A moment hierarchy for spins 3/2 on a gyroelongated square cupola

All 20 sites have spin s = 3/2. H = Σ J Sᵢ·Sⱼ over 44 bonds:
J = 1 on the path 1–2–…–16, 1–8, 1–9, 1–10, 1–17, 2–10, 2–11, 2–17, 3–11, 3–12, 3–18, 4–12, 4–13, 4–18, 5–13, 5–14, 5–19, 6–14, 6–15, 6–19, 7–15, 7–16, 7–20, 8–16, 8–20, 9–16, 17–18, 17–20, 18–19, 19–20
It has 1.1×10¹² states and 8 site symmetries. Enclose its ground-state energy E₀.

Bounds are rounded outwards (lower ones down, upper ones up). Gaps and percentages come from the printed bounds.

Luttinger–Tisza. As a matrix, J + diag(μ) ⪰ 0 for μ = 2.42 on {1…8}, 1.79 on {9,11,13,15}, 2.39 on {10,12,14,16} and 3.28 on {17,18,19,20}. Then H + ½Σ μSᵢ² is a sum of squares, and E₀ ≥ −½Σ μ s(s+1) = −½(8×2.42×3.75 + 4×1.79×3.75 + 4×2.39×3.75 + 4×3.28×3.75) ≥ −92.250. With s² instead, unentangled states have ⟨H⟩ ≥ −55.350.

Or split H into solvable pieces and their symmetry images, and add up the minima. S(A) sums the spins on the sites A:
  S(17,19)·S(18,20) ≥ −3×(3 + 1) = −12
  0.5 S(1,2,17)² ≥ 0.5×(1/2)×(3/2) = 0.375; likewise S(3,4,18)², S(5,6,19)² and S(7,8,20)²
  0.5 S(1,9,10)² ≥ 0.5×(1/2)×(3/2) = 0.375 [8 images]
  S₁·S₈ ≥ −(3/2)×(3/2 + 1) = −3.75; likewise S₂·S₃, S₄·S₅ and S₆·S₇
Subtract the squares' s(s+1) terms, 18×3.75 = 67.5. So E₀ ≥ −12 + 4×0.375 + 8×0.375 − 4×3.75 − 67.5 = −90. Luttinger–Tisza's optimum would make S(17,19)·S(18,20) ≈ −14.5, below its minimum.

Matrix-product states of spin 0 keeping 10, 30, 100 and 300 multiplets (83 s) certify E₀ ≤ −62.129, −65.317, −66.611 and −67.077. From below, minimize ⟨H⟩ over moments that obey ⟨O†O⟩ ≥ 0 for O in a growing span of operators, and two commutator conditions that any ground state meets. Quadratics are Sᵢ·Sⱼ, Sᵢ×Sⱼ and the symmetric traceless tensors SᵢᵃSⱼᵇ (also with i = j). Gaps are relative to the best trial energy, −67.077:
  the identity and the 20 spins, which is Luttinger–Tisza with the best μ (31 moments, <0.1 s): E₀ ≥ −91.991, gap 37%
  + quadratics on the 44 bonds (500 moments, 0.3 s): E₀ ≥ −71.003, gap 5.9%
  + quadratics on 106 pairs within distance 2 (1736 moments, 4 s): E₀ ≥ −70.227, gap 4.7%
  + quadratics on all 190 pairs (2403 moments, 18 s): E₀ ≥ −69.989, gap 4.3%
  + ⟨[H, Sᵢ·Sⱼ×Sₖ]⟩ = 0 (2403 moments, 23 s): E₀ ≥ −69.898, gap 4.2%
  + ⟨[O†, [H, O]]⟩ ≥ 0 (2403 moments, 45 s): E₀ ≥ −69.550, gap 3.7%
So −3.4775 ≤ E₀/20 ≤ −3.3538. Entanglement gains at least −55.35 + 67.077 = 11.727, and the enclosure's width, 2.473, is 21% of that.

The quadratics gain 22.002 in reaching −69.989. That bound falls to −72.605 (12% of the gain lost) without Sᵢ·Sⱼ, falls to −84.402 (66% of the gain lost) without Sᵢ×Sⱼ and falls to −70.010 (under 1% of the gain lost) without the tensors.

Uncertified mean ⟨Sᵢ·Sⱼ⟩ in the last relaxation (trial state in brackets), for 60 of the 190 pairs:
  distance 1: −0.37 (−0.11) on 4 pairs like 1–2, −2.50 (−2.40) on 4 pairs like 1–8, −0.75 (−0.77) on 8 pairs like 1–9, −1.38 (−1.49) on 8 pairs like 1–10, −1.78 (−1.78) on 8 pairs like 1–17, −2.07 (−1.84) on 8 pairs like 9–10, −2.54 (−2.49) on 4 pairs like 17–18
  distance 2: −0.47 (−0.67) on 8 pairs like 1–3
  distance 3: −0.11 (−0.04) on 4 pairs like 1–4
  distance 4: −0.14 (−0.16) on 4 pairs like 1–5
The pieces' gap of 34% arises as the trial state's unrounded correlations give S(17,19)·S(18,20) ≈ −10.0 against −12, 0.5 S(1,2,17)² ≈ 2.0 against 0.375, 0.5 S(1,9,10)² ≈ 1.5 against 0.375 and S₁·S₈ ≈ −2.4 against −3.75.

With ⟨H⟩ at most the trial energy, quadratics and commutators certify that in any ground state ⟨Sᵢ·Sⱼ⟩, averaged over the 4 pairs like 1–2, is in [−2.21, 1.69], which leaves its sign open. Likewise S(S+1) ≤ 15.4, so the total spin is at most 3.